Bounding an observable with 2-RDM conditions: 8 electrons in 6 orbitals of CF⁻ at 2.25 Å

CF⁻, with its nuclei 2.25 Å apart along z. We keep 8 electrons in 6 localized ROHF/cc-pVDZ orbitals of the triplet, and freeze the other 8. Filled in the mean field: 1 = pz(F), 2 = s(C), 3 = px(F). Half filled: 4 = px(C), 5 = py(C). Empty: 6 = pz(C).

H = Σ h_pq E_pq + ½ Σ (pq|rs)(E_pq E_rs − δ_qr E_ps), where E_pq = a_p†a_q + b_p†b_q, and a and b annihilate up and down electrons. Our bounds are for this finite model, defined by these rounded integrals, with h_pq = h_qp, (pq|rs) = (qp|rs) = (rs|pq) and all others zero. All energies are in millihartree.
h11 = −3360, h22 = −2931, h33 = −3363, h44 = −2577, h55 = −2578, h66 = −2788, h12 = 64, h16 = −173, h26 = −176, h34 = 52
(11|11) = 767, (11|22) = 250, (11|33) = 732, (11|44) = 251, (11|55) = 251, (11|66) = 341, (22|22) = 573, (22|33) = 220, (22|44) = 545, (22|55) = 545, (22|66) = 542, (33|33) = 860, (33|44) = 226, (33|55) = 224, (33|66) = 304, (44|44) = 563, (44|55) = 506, (44|66) = 509, (55|55) = 563, (55|66) = 509, (66|66) = 581
(12|12) = 8, (13|13) = 39, (14|14) = 2, (15|15) = 2, (16|16) = 72, (24|24) = 113, (25|25) = 113, (26|26) = 104, (34|34) = 4, (36|36) = 5, (45|45) = 28, (46|46) = 29, (56|56) = 29
(11|12) = −2, (11|16) = 147, (11|26) = 52, (11|34) = −33, (22|16) = −78, (22|26) = −16, (22|34) = 16, (33|12) = 1, (33|16) = 149, (33|26) = 45, (33|34) = −44, (44|12) = −4, (44|16) = −69, (44|26) = 6, (44|34) = 17, (55|12) = −4, (55|16) = −69, (55|26) = 6, (55|34) = 14, (66|12) = −10, (66|16) = −61, (66|26) = 25, (66|34) = 9
(12|16) = 6, (12|26) = −26, (12|34) = −1, (13|14) = −2, (13|23) = 1, (13|24) = −3, (13|36) = 12, (13|46) = −3, (14|24) = −2, (14|36) = −1, (14|46) = −7, (15|25) = −2, (15|56) = −7, (16|26) = 2, (16|34) = −15, (23|24) = 6, (23|36) = 1, (23|46) = 1, (24|36) = 2, (24|46) = 8, (25|56) = 8, (26|34) = −1, (35|45) = 1, (36|46) = 1

We want two-sided bounds on A = S4·S5, the spin correlation of px(C) and py(C), in the lowest triplet. Which conditions matter for it? The variational 2-RDM (two-electron reduced density matrix) lower bound, or bootstrap, is a semidefinite program. Its unknowns are the one- and two-body moments (expectation values), and it minimizes ⟨H⟩ under conditions that the true state meets. The moments that it finds, the minimizer, need not be those of any state. They can be taken real, and averaged over spin rotations and the changes of orbitals' signs that leave H unchanged. For an open shell, averaging over rotations makes the program smaller but the bound weaker. We start with the sum rules ⟨N⟩ = 8, ⟨E_pq N⟩ = 8⟨E_pq⟩ and ⟨S²⟩ = 2, and with ⟨O†O⟩ ≥ 0 for every O that removes two electrons (the P condition), adds two (Q) or moves one (G). To bound A, we minimize ⟨A⟩ or ⟨−A⟩ instead, with the ceiling ⟨H⟩ ≤ −13239.03, which is just above the energy of CI in the configurations 222110, 202112, 122111, 022112, 212111 and 112112. We build several such CI states with the help of the exact eigenvector, and pick one with a small error. At each step we try further conditions, going on to larger ones, up to a limit, if none gains much. We shortlist them by their results, and from that list keep the cheapest that narrows the range at least three quarters as much as the best. Tables also give the gain in the energy bound.

For orbital 1, say, n1 = E11, m1 = 2 − n1, q1 = n1 − 1, S1 is its spin, and z1, s1 and d1 project on zero, single and double occupation. A configuration lists the number of electrons in each orbital. We compare with a trial state, here the lowest triplet eigenvector, at −13239.471. Its main configurations, with their weights rounded down, are 222110 97.6%, 202112 1.2%, 122111 0.47%, 022112 0.43%, 212111 0.09%, 112112 0.04%. Numbers are computed in floating point unless they are called proved. Proved bounds are rounded outwards. Unproved energies and gains can be off by 1 in their last digit, as we round them so that they add up. Working uses the printed numbers, an expectation value given without working uses the unrounded moments, and a 0 may be a small number rounded.

The trial state has ⟨A⟩ = 0.2499. Adding λA to H, made Hermitian, would change its energy by λ⟨A⟩ − ½χλ² to second order, with χ = 0.000134 per hartree. So actual states with a small extra energy g can shift ⟨A⟩ by about √(2χg). P, Q and G bound the energy by −13243.986, which is g = 4.956 below the ceiling, and that suggests a range of ±0.0012. Diagonalizing H + λA for all λ shows that actual triplet states within that g shift it by −0.0215 and +0.0001 at most.

Step 1. The range is 0.1552 to 0.2500, a width of 0.0948. We always look at the end that is further from the trial state's value. Here that is the lower end, the minimizer of ⟨A⟩. We show a few of the moments, rounded, in units of 10⁻⁴. We mostly pick ones that differ a lot from the trial state's, or that A or a test below depends on.
moment | meaning | trial state | minimizer
z2 | s(C) empty | 130 | 363
S2·S4 | spin correlation of s(C) and px(C) | −3 | 179
S4·S5 | spin correlation of px(C) and py(C) | 2499 | 1552
S4·S6 | spin correlation of px(C) and pz(C) | 8 | 248
S5·S6 | spin correlation of py(C) and pz(C) | 8 | 260
E61² | a pair from pz(F) to pz(C) | −1298 | −1409
E62² | a pair from s(C) to pz(C) | −2253 | −3620
Against the trial state, the minimizer changes the terms of H that move no electrons by +17.98. Among the others, it saves most on moving a pair from s(C) to pz(C) (−14.22).

In the first two steps we search separately for broken equations ⟨[H, E_pq]⟩ = 0, and may reserve a numbered test for one of them, even if other kinds of test promise more. To find the other numbered tests, we scan thousands of simple inequalities at the minimizer, and pick a few that it breaks, favouring short ones with a large estimated gain.

(1) Let T = S2 + S6, the spin of s(C) and pz(C), and R = S − T. They must couple to spin 1, so T·S = ½(S² + T² − R²) is 0 if T² = 0, and otherwise has these ranges: T² = ¾, −½ to 1; T² = 2, −1 to 2. So 4 T² − 3 T·S ≥ 0.
⟨T²⟩ = ⟨¾ s2 + ¾ s6 + 2 S2·S6⟩ = ¾(40) + ¾(253) + 2(4) ≈ 228
⟨T·R⟩ = ⟨S1·S2 + S2·S3 + S2·S4 + S2·S5 + S1·S6 + S3·S6 + S4·S6 + S5·S6⟩ = −8 + 0 + 179 + 184 + (−13) + (−1) + 248 + 260 = 849
With T·S = T² + T·R, ⟨4 T² − 3 T·S⟩ = ⟨T² − 3 T·R⟩ = 228 − 3(849) = −2319, which is impossible. The trial state gives 64.

(2) While pz(C) holds one electron, the other orbitals have spin ½ or 3/2, to make 1 in all. Then S6·S = ½(S² + S6² − (S − S6)²) is 1 or −½. So S6·S ≤ s6.
⟨S6·S⟩ = ⟨¾ s6 + S1·S6 + S2·S6 + S3·S6 + S4·S6 + S5·S6⟩ = ¾(253) + (−13) + 4 + (−1) + 248 + 260 ≈ 688
⟨s6 − S6·S⟩ = 253 − 688 = −435, which is impossible. The trial state gives 6.5.

(3) The spin of px(C) can couple to s(C) only while that holds one electron, and S2·S4 is −¾ in a singlet and ¼ in a triplet. So S2·S4 ≤ ¼ s2.
⟨¼ s2 − S2·S4⟩ = ¼(40) − 179 = −169, which is impossible. The trial state gives 6.2.

Erdahl's T1 condition is ⟨O†O + OO†⟩ ≥ 0 for any sum O of products of three annihilators. The three-body terms cancel. T2 is like T1, but for products of a creator followed by two annihilators. Three sets in braces give the orbitals for each of O's three factors. Doublet or quartet limits O to that spin. We can ask that a few orbitals have a positive reduced density matrix, with only the electron numbers and spins that the other orbitals can complete. Its higher moments are new unknowns, shared with any other condition on those orbitals. A triangle inequality says that the probabilities of an occupation pattern on three spin orbitals and of its opposite have a nonnegative sum. The Brillouin conditions are ⟨[H, E_pq]⟩ = 0, which holds in any eigenstate.
A condition's cost is its number of Lagrange multipliers: one for an equation or inequality, and r(r + 1)/2 for each spin block with r rows, which makes 2034 for P, Q and G.
To search for good orbitals for a type of condition, we estimate the gains of many choices for the end that we look at, solve with up to three of the most promising, and list the best for that end. Other candidates may just take the orbitals of a numbered test. In all we solve with 12 conditions, and list 10.
condition | cost | energy gain | least ⟨A⟩ | greatest ⟨A⟩ | width
(2) alone | 1 | 0.335 | 0.1959 | 0.2500 | 0.0541
(2) for every choice of orbitals | 6 | 2.395 | 0.2223 | 0.2500 | 0.0277
Brillouin conditions | 15 | 0.000 | 0.1552 | 0.2500 | 0.0948
(1) for every choice of orbitals | 15 | 1.902 | 0.2221 | 0.2500 | 0.0279
(3) for every choice of orbitals | 30 | 2.614 | 0.2139 | 0.2500 | 0.0361
doublet T2 on {2,6}†{2}{4,5} | 36 | 2.606 | 0.2141 | 0.2500 | 0.0359
doublet T1 on {6}{1,2}{4,5} | 36 | 0.943 | 0.1991 | 0.2500 | 0.0509
T2 on {2,6}†{2}{4,5} | 46 | 2.606 | 0.2141 | 0.2500 | 0.0359
density matrix of {2,4,5} | 77 | 2.263 | 0.2093 | 0.2500 | 0.0407
all triangle inequalities | 440 | 1.972 | 0.1827 | 0.2500 | 0.0673
The Brillouin conditions close 0% of the energy gap, and 0% of the range. We keep (2) for every choice of orbitals.

Step 2. We look at the lower end, the minimizer of ⟨A⟩.
moment | meaning | trial state | minimizer
n6 | electrons in pz(C) | 416 | 743
m2n6 | holes in s(C) times electrons in pz(C) | 539 | 766
S4·S5 | spin correlation of px(C) and py(C) | 2499 | 2223
S5·S6 | spin correlation of py(C) and pz(C) | 8 | 119
E62 | an electron from s(C) to pz(C) | 73 | 209

(4) An eigenstate's energy doesn't change to first order when pz(C) is rotated into s(C), so ⟨[H, E26]⟩ = 0. We write out the commutator's largest terms, with the moments as plain numbers, and add the others last.
⟨[H, E26]⟩ = ⟨−529 E62 − 41 E62² + 84 E52E65 + 84 E42E64 + 39 E61 + 2 + 98 m1 + …⟩ = −529(0.0209) − 41(−0.2436) + 84(−0.0995) + 84(−0.0971) + 39(−0.0653) + 2 + 98(0.0204) + (−2.34) ≈ −18.47, which is impossible.

(5) An odd number of electrons in pz(F) and s(C) leaves a net spin. With Y = m1 + m2 − 2 n6 + 1 and T = S1 + S2, Y + 2Tz is odd, so its square is at least 1, and averaging over rotations gives 3Y² + 4T² ≥ 3.
⟨Y²⟩ = ⟨1 + 3 m1 + 3 m2 + 2 z1 + 2 z2 + 8 d6 + 2 m1m2 − 4 m1n6 − 4 m2n6⟩ = 10000 + 3(204) + 3(393) + 2(53) + 2(167) + 8(214) + 2(60) − 4(366) − 4(766) = 9535
⟨T²⟩ = ⟨¾ s1 + ¾ s2 + 2 S1·S2⟩ = ¾(97) + ¾(60) + 2(−37) ≈ 44
⟨3Y² + 4T² − 3⟩ = 3(9535) + 4(44) − 30000 = −1219, which is impossible. The trial state gives 4.7.

T2′ extends T2 by letting each of its two squares add its own single annihilators, on any of the same orbitals, to O. Braces limit O to some orbitals. The stability condition is ⟨[O†, [H, O]]⟩ ≥ 0 for every combination O of the E_pq, which keeps N and S and so can't lower the energy.
We solve with 13 conditions, and list 9.
condition | cost | energy gain | least ⟨A⟩ | greatest ⟨A⟩ | width
(4) alone | 1 | 0.140 | 0.2231 | 0.2500 | 0.0269
(5) alone | 1 | 0.354 | 0.2274 | 0.2500 | 0.0226
Brillouin conditions | 15 | 0.156 | 0.2242 | 0.2500 | 0.0258
density matrix of {1,2,6} | 77 | 0.540 | 0.2286 | 0.2500 | 0.0214
T2′ on {2,4} | 81 | 0.000 | 0.2226 | 0.2500 | 0.0274
T2 on {2,6}†{2}{3,4,5} | 99 | 0.901 | 0.2338 | 0.2500 | 0.0162
T1 on {1,2,4,6} | 220 | 0.472 | 0.2285 | 0.2500 | 0.0215
quartet T2 on {1,2,3,4}†{1,3,6}{2,3,6} | 300 | 0.249 | 0.2232 | 0.2500 | 0.0268
stability condition | 666 | 0.000 | 0.2223 | 0.2500 | 0.0277
We keep T2 on {2,6}†{2}{3,4,5}.

Step 3. We look at the lower end, the minimizer of ⟨A⟩.
moment | meaning | trial state | minimizer
m3q4 | holes in px(F) times excess electrons in px(C) | 5 | 21
q5n6 | excess electrons in py(C) times electrons in pz(C) | 0 | 68
S4·S5 | spin correlation of px(C) and py(C) | 2499 | 2338
S5·S6 | spin correlation of py(C) and pz(C) | 8 | 88
E61 | an electron from pz(F) to pz(C) | −552 | −778

(6) X = m3 − q4, or 3 less the electrons in px(F) and px(C), takes integer values, so X² ≥ X.
⟨X⟩ = ⟨m3 − q4⟩ = 21 − (−15) = 36
⟨X²⟩ = ⟨1 + m3 + 2 z3 − s4 − 2 m3q4⟩ = 10000 + 21 + 2(0) − 9976 − 2(21) = 3
⟨½X(X − 1)⟩ = ½(3) − ½(36) = −16.5, which is impossible. The trial state gives 0.1.

(7) An orbital that is empty or doubly occupied acts as a spin ½ (Anderson's pseudospin), which adding a pair flips. W = ¼[(n5 − 1)(n6 − 1) − (E56² + E65²)] is a product of the pseudospins of py(C) and pz(C). It is ¼ or −¾ if neither is singly occupied, and otherwise 0. So W ≤ ¼(1 − s5).
⟨¼(1 − s5) − W⟩ = ⟨¼ + ¼ q5 − ¼ s5 − ¼ q5n6 + ½ E65²⟩ = 2500 + ¼(−9) − ¼(9990) − ¼(68) + ½(0) = −16.75, which is impossible. The trial state gives 0.

We solve with 16 conditions, and list 9.
condition | cost | energy gain | least ⟨A⟩ | greatest ⟨A⟩ | width
(7) alone | 1 | 0.012 | 0.2339 | 0.2500 | 0.0161
(6) alone | 1 | 0.009 | 0.2344 | 0.2500 | 0.0156
(6) for every choice of orbitals | 15 | 0.017 | 0.2346 | 0.2500 | 0.0154
Brillouin conditions | 15 | 0.006 | 0.2355 | 0.2500 | 0.0145
(7) for every choice of orbitals | 30 | 0.093 | 0.2340 | 0.2500 | 0.0160
T2 on {1,2,6}†{5}{1,5,6} | 141 | 0.022 | 0.2349 | 0.2500 | 0.0151
T1 on {1,2,5,6} | 220 | 0.359 | 0.2373 | 0.2500 | 0.0127
quartet T2 on {1,2,4,6} | 300 | 0.244 | 0.2339 | 0.2500 | 0.0161
T1 on {4,5}{3,4,5}{1,2,3,6} | 520 | 0.279 | 0.2354 | 0.2500 | 0.0146
We keep T1 on {1,2,5,6}.

Step 4. We look at the lower end, the minimizer of ⟨A⟩.
moment | meaning | trial state | minimizer
m1n6 | holes in pz(F) times electrons in pz(C) | 233 | 308
m3q4 | holes in px(F) times excess electrons in px(C) | 5 | 15
S4·S5 | spin correlation of px(C) and py(C) | 2499 | 2373
S4·S6 | spin correlation of px(C) and pz(C) | 8 | 44
E62 | an electron from s(C) to pz(C) | 73 | −24

(8) An odd number of electrons in s(C) and px(F) leaves a net spin. With Y = 2 m1 + m2 − m3 − 2 n6 + 1 and T = S2 + S3, Y + 2Tz is odd, so 3Y² + 4T² ≥ 3.
⟨Y²⟩ = ⟨1 + 8 m1 + 3 m2 − m3 + 8 z1 + 2 z2 + 2 z3 + 8 d6 + 4 m1m2 − 4 m1m3 − 8 m1n6 − 2 m2m3 − 4 m2n6 + 4 m3n6⟩ = 10000 + 8(176) + 3(306) − 15 + 8(54) + 2(130) + 2(0) + 8(199) + 4(15) − 4(9) − 8(308) − 2(6) − 4(579) + 4(14) = 9883
⟨T²⟩ = ⟨¾ s2 + ¾ s3 + 2 S2·S3⟩ = ¾(47) + ¾(15) + 2(−1) = 44.5
⟨3Y² + 4T² − 3⟩ = 3(9883) + 4(44.5) − 30000 = −173, which is impossible. The trial state gives 8.9.

(9) X = 2 m3 − q4 takes integer values, so X² ≥ X.
⟨X⟩ = ⟨2 m3 − q4⟩ = 2(15) − (−11) = 41
⟨X²⟩ = ⟨1 + 4 m3 + 8 z3 − s4 − 4 m3q4⟩ = 10000 + 4(15) + 8(0) − 9982 − 4(15) = 18
⟨½X(X − 1)⟩ = ½(18) − ½(41) = −11.5, which is impossible. The trial state gives 0.4.

Three-positivity is ⟨O†O⟩ ≥ 0 for every O with terms of degree one and three, with the three-body moments as new unknowns.
We solve with 25 conditions, and list 10. From a long list like this one we also drop some at random, but never the best of all for that end.
condition | cost | energy gain | least ⟨A⟩ | greatest ⟨A⟩ | width
(9) alone | 1 | 0.000 | 0.2373 | 0.2500 | 0.0127
(8) alone | 1 | 0.015 | 0.2374 | 0.2500 | 0.0126
density matrix of {3,4} | 14 | 0.000 | 0.2375 | 0.2500 | 0.0125
Brillouin conditions | 15 | 0.033 | 0.2386 | 0.2500 | 0.0114
quartet T2 on {1,2,3} | 45 | 0.000 | 0.2373 | 0.2500 | 0.0127
density matrix of {2,5,6} | 77 | 0.134 | 0.2391 | 0.2500 | 0.0109
T2 on {2,6}†{2,6}{3,4,5} | 378 | 0.229 | 0.2395 | 0.2500 | 0.0105
doublet T1 on {1,2,3,4,6} | 820 | 0.087 | 0.2380 | 0.2500 | 0.0120
T2′ on {1,2,5,6} | 2928 | 0.386 | 0.2401 | 0.2500 | 0.0099
three-positivity on {1,4,5,6} | 5732 | 0.393 | 0.2397 | 0.2500 | 0.0103
We keep T2 on {2,6}†{2,6}{3,4,5}.

For comparison, we add whole conditions to P, Q and G in place of ours.
condition | cost | energy gap | width | width with the Brillouin conditions too
all of T1 | 2695 | 1.890 | 0.0355 | 0.0355
all of T2′ | 30201 | 0.082 | 0.0092 | 0.0092

For the member of the multiplet with Sz = S, which S₊ annihilates, instead of the average over rotations, P, Q and G alone would cost 5772 and leave an energy gap of 0.006.

For the conditions that we kept, the Lagrange multipliers write A and −A as constants plus terms with nonnegative expectation values (sum-of-squares certificates, too long to print). Rounding them and the trial state, checking in exact arithmetic and rounding the result outwards proves 0.2394 ≤ ⟨A⟩ ≤ 0.2501.